Freezing one spin at a time: a lower bound for a C₁₃H₁₃ anion with one hexagon in the Hubbard model

The neutral parent is C₁₃H₁₃, with the SMILES [CH2]c1c(C=C)cccc1C=CC=C. Its 13 carbons, numbered in that order, have one π orbital each, and the 13 bonds are 1–2–3–4–5, 6–7–…–13, 2–9 and 3–6. The Hamiltonian is H = −t Σ hᵢⱼ + U Σ nᵢ↑nᵢ↓, where hᵢⱼ = Σσ (c†ᵢσ cⱼσ + h.c.) hops along a bond. Here t = 1 and U = 6, so energies are in units of t.

We bound E₀, the lowest energy of this finite lattice model with 14 π electrons, from below using only 13×13 matrices.

Bounds are rounded outwards (lower ones down, upper ones up), unless marked “about”. Gaps and percentages come from the printed numbers.

The Hückel levels are ±2.310, ±1.746, ±1.414, ±1.268, ±0.867, ±0.504 and 0, so 14 free electrons close a shell below a gap of 0.504. Minimizing the one-body part and the interaction separately gives about −10.22. From above, the best determinant found, which breaks spin symmetry with |n↑ − n↓| up to 0.94, gives 0.837 and a matrix-product state of bond dimension 200 gives E₀ ≤ −1.019, a correlation energy of 1.856.

Every multiplet has a state with seven electrons of each spin. Write H = H↑ + H↓, where H↑ has the up spins' one-body terms and half of the interaction. The down electrons don't move in H↑ (a Falicov–Kimball model), so its minimum is found by freezing them on seven atoms, raising those by 3, and filling the lowest seven levels. H↓ has the same minimum. There are 1,716 patterns, and all were bounded in interval arithmetic in 0.1 s. These are the lowest eight and the highest two. A bond is cut if just one of its ends holds a frozen electron.

frozen on | equivalent patterns | bonds cut | moving electrons there | energy ≥
{2, 4, 6, 8, 9, 10, 12} | 1 | 10 | 1.58 | −1.2493
{2, 3, 4, 6, 8, 10, 12} | 1 | 10 | 1.58 | −1.2415
{2, 4, 6, 7, 8, 10, 12} | 1 | 11 | 1.62 | −1.1911
{2, 4, 6, 8, 10, 11, 12} | 1 | 11 | 1.61 | −1.1588
{2, 5, 6, 8, 9, 10, 12} | 1 | 9 | 1.59 | −1.0873
{2, 3, 4, 6, 8, 11, 13} | 1 | 9 | 1.58 | −1.0715
{2, 3, 5, 6, 8, 10, 12} | 1 | 11 | 1.62 | −1.0593
{1, 2, 3, 5, 7, 9, 12} | 1 | 9 | 1.56 | −1.0553
{1, 2, 3, 4, 5, 12, 13} | 1 | 3 | 1.50 | 0.3317
{1, 2, 9, 10, 11, 12, 13} | 1 | 2 | 1.52 | 0.3587

With {2, 4, 6, 8, 9, 10, 12} frozen, the filled levels are −1.058, −0.720, −0.502, −0.318, −0.133, −0.050 and 1.532, and the next is 3.085. Before rounding, the filled levels add up to the table's first energy, so E₀ ≥ 2×(−1.2493) = −2.4986. That closes 84% of the distance from −10.22 to the upper bound and leaves 80% of the correlation energy.

Nothing yet makes the frozen and the moving electrons share one density, as the two spins do at Sᶻ = 0 in any multiplet. Adding Σ wᵢ(nᵢ↑ − nᵢ↓) to H↑ and subtracting it from H↓ leaves H unchanged, and keeps the halves mirror images. A moving electron now pays wᵢ and a frozen one −wᵢ. The table gives densities per spin and atom for the pattern above, each rounded on its own, and tuned values of w, with w₁ = 0.

atom | frozen | moving | trial state | w
1 | 0 | 0.94 | 0.55 | 0
2 | 1 | 0.23 | 0.57 | −0.17
3 | 0 | 0.85 | 0.56 | −0.16
4 | 1 | 0.12 | 0.52 | −0.11
5 | 0 | 0.93 | 0.51 | −0.02
6 | 1 | 0.13 | 0.54 | −0.1
7 | 0 | 0.88 | 0.55 | −0.12
8 | 1 | 0.23 | 0.54 | −0.1
9 | 1 | 0.53 | 0.57 | −0.17
10 | 1 | 0.21 | 0.54 | −0.09
11 | 0 | 0.89 | 0.53 | −0.1
12 | 1 | 0.13 | 0.51 | −0.12
13 | 0 | 0.93 | 0.51 | −0.02

lowest patterns now | bonds cut | filled levels' sum ≥ | Σw over the pattern | energy ≥
{1, 3, 4, 5, 8, 10, 12} | 9 | −1.5796 | −0.6 | −0.9796
{2, 3, 4, 6, 8, 10, 12} | 10 | −1.8276 | −0.85 | −0.9776
{2, 4, 6, 7, 8, 10, 12} | 11 | −1.7853 | −0.81 | −0.9753
{1, 3, 5, 8, 10, 11, 12} | 9 | −1.5651 | −0.59 | −0.9751
{2, 3, 4, 6, 8, 11, 13} | 9 | −1.7350 | −0.76 | −0.9750
{2, 5, 6, 8, 9, 10, 12} | 9 | −1.7446 | −0.77 | −0.9746

So E₀ ≥ 2×(−0.9796) = −1.9592, and the gap shrinks by 36%, to 51% of the correlation energy. For other U and electron numbers N the same steps give:

U | N | a lowest pattern at w = 0 | bonds cut | E₀ ≥ | with tuned w | E₀ ≤ (determinant)
−4 | 14 | {1, 3, 5, 7, 9, 11, 13} | 13 | −36.640 | −36.347 | −34.037
0.5 | 14 | {2, 4, 6, 8, 9, 10, 12} | 10 | −14.525 | −14.415 | −14.319
2 | 14 | {2, 4, 6, 8, 9, 10, 12} | 10 | −10.278 | −9.912 | −8.658
4 | 14 | {2, 4, 6, 8, 9, 10, 12} | 10 | −5.954 | −5.441 | −2.897
8 | 14 | {2, 4, 6, 8, 9, 10, 12} | 10 | 0.467 | 0.997 | 3.754
16 | 14 | {2, 4, 6, 8, 9, 10, 12} | 10 | 10.299 | 10.741 | 13.014
6 | 12 | {1, 3, 5, 7, 11, 13} | 10 | −8.499 | −7.960 | −5.163
6 | 16 | {2, 3, 4, 6, 7, 8, 9, 11} | 5 | 7.134 | 8.022 | 11.129